Certified bond orders and charges of benzofuran in the Hubbard model

The molecule is C₈H₆O, with the SMILES c1ccc2occc2c1. Its nine heavy atoms, numbered in that order, have one π orbital each, and the 10 bonds are 1–2–…–9, 1–9 and 4–8. The Hamiltonian is H = −t Σ hᵢⱼ + Σ εᵢnᵢ + U Σ nᵢ↑nᵢ↓, where hᵢⱼ = Σσ (c†ᵢσ cⱼσ + h.c.) hops along a bond. Here t = 1 and U = 2, so energies are in units of t. The site energy εᵢ is −3 on oxygen 5, and 0 elsewhere.

Consider the lowest state of this finite lattice model with 10 π electrons and total spin S = Sᶻ = 0, or the equal mixture if there are several. We bound its expectation values of 12 local operators X, such as h₆₇, n₅, n₆↑n₆↓ and S₆·S₇. A bond's order is ⟨hᵢⱼ⟩/2.

Bounds are rounded outwards (lower ones down, upper ones up). Ratios and percentages come from the printed numbers.

The Hückel levels are −3.648, −1.990, −1.367, −0.907, −0.625, 0.821, 1.104, 1.460 and 2.151, so 10 free electrons close a shell below a gap of 1.446. Atom by atom, the frontier orbitals are (0.02, 0.39, 0.22, −0.25, −0.13, 0.55, 0.47, −0.25, −0.38) at −0.625 and (0.08, 0.39, −0.40, −0.07, 0.15, −0.53, 0.28, 0.30, −0.46) at 0.821. A Lanczos vector of spin 0 over 15,876 determinants shows that the lowest singlet has ⟨H⟩ ≤ −11.7715, against −11.2320 for the best determinant found, a correlation energy of 0.5395. So that singlet's ⟨X⟩ lies between the least and greatest values over all moments that obey its ceiling on ⟨H⟩, make ⟨A†B⟩ a positive semidefinite matrix, and have ⟨A†Z⟩ = 0 for Z = Σnᵢ − 10 and the total Sᶻ and S⁺. They are also invariant under spin rotations. A and B run over 1, cᵢσ, nᵢ, nᵢ↑nᵢ↓, cᵢ↑cᵢ↓ and the spins Sᵢ and the families below, together with adjoints, spin-rotated images and i ↔ j.

level | added | moments | ⟨H⟩ ≥ | room under the ceiling | room/correlation energy | seconds for all X
1 | nᵢ↓cᵢ↑ on the 9 atoms | 378 | −12.0428 | 0.2713 | 50% | 3.6
2 | Sᶻᵢcⱼ↑ + S⁻ᵢcⱼ↓ on the 10 bonds | 825 | −11.8879 | 0.1164 | 22% | 20
3 | c†ⱼ↓cᵢ↑cᵢ↓ on the 10 bonds; c†ᵢσ cⱼσ′ and cᵢσ cⱼσ′ on the 10 bonds | 1948 | −11.8591 | 0.0876 | 16% | 150
4 | stationarity conditions, ⟨[H, A†B]⟩ = 0, true of any eigenstate, for A and B of the form cᵢ↑ or nᵢ↓cᵢ↑ | 2036 | −11.8573 | 0.0858 | 16% | 170

Each end of each interval on ⟨X⟩ has its own verified certificate.

X | free electrons | level 1 | level 2 | level 3 | level 4 | trial state
h₁₂ | 1.275 | [0.53, 1.69] | [0.78, 1.55] | [0.847, 1.503] | [0.987, 1.365] | 1.195
h₁₉ | 1.398 | [0.64, 1.76] | [0.91, 1.64] | [0.977, 1.597] | [1.112, 1.478] | 1.335
h₂₃ | 1.372 | [0.61, 1.74] | [0.89, 1.62] | [0.956, 1.579] | [1.095, 1.456] | 1.318
h₄₅ | 0.612 | [0.15, 1.19] | [0.35, 1.03] | [0.403, 0.981] | [0.591, 0.792] | 0.695
h₆₇ | 1.688 | [0.83, 1.87] | [1.16, 1.79] | [1.222, 1.760] | [1.354, 1.638] | 1.558
h₆₇ − h₄₅ | 1.076 | [−0.02, 1.50] | [0.32, 1.29] | [0.401, 1.233] | [0.625, 0.998] | 0.863
n₄ | 0.974 | [0.66, 1.35] | [0.77, 1.23] | [0.802, 1.195] | [0.937, 1.057] | 0.998
n₅ | 1.846 | [1.51, 1.97] | [1.61, 1.92] | [1.643, 1.906] | [1.747, 1.829] | 1.795
n₅↑n₅↓ | 0.852 | [0.53, 0.97] | [0.63, 0.92] | [0.658, 0.907] | [0.753, 0.835] | 0.802
n₆↑n₆↓ | 0.223 | [0.01, 0.41] | [0.05, 0.32] | [0.066, 0.297] | [0.130, 0.217] | 0.172
S₄·S₅ | −0.035 | [−0.43, 0.43] | [−0.156, 0.014] | [−0.133, 0.004] | [−0.100, −0.015] | −0.051
S₆·S₇ | −0.267 | [−0.66, 0.66] | [−0.52, −0.20] | [−0.493, −0.235] | [−0.417, −0.288] | −0.372

Level 2 proves that bond 6–7 has a higher order than 4–5. Level 4 proves that the interaction lowers ⟨n₆↑n₆↓⟩ and that the interaction lowers ⟨S₆·S₇⟩. Subtracting level 4's intervals of h₆₇ and h₄₅ would give [0.562, 1.047], 1.30 times as wide as bounding the difference itself. Stationarity narrows the intervals by 38% for S₄·S₅ up to 69% for n₄.

A worse trial state raises the ceiling. At level 3 the interval for h₄₅ then grows like this:

ceiling raised by | room | interval | width/√room
0 | 0.0876 | [0.403, 0.981] | 2.0
0.09 | 0.1776 | [0.273, 1.096] | 2.0
0.3 | 0.3876 | [0.059, 1.273] | 1.9
1 | 1.0876 | [−0.402, 1.609] | 1.9

From the first row to the third, the width goes as the room to the power 0.50, near the ½ expected if the least energy at fixed ⟨X⟩ is quadratic in ⟨X⟩.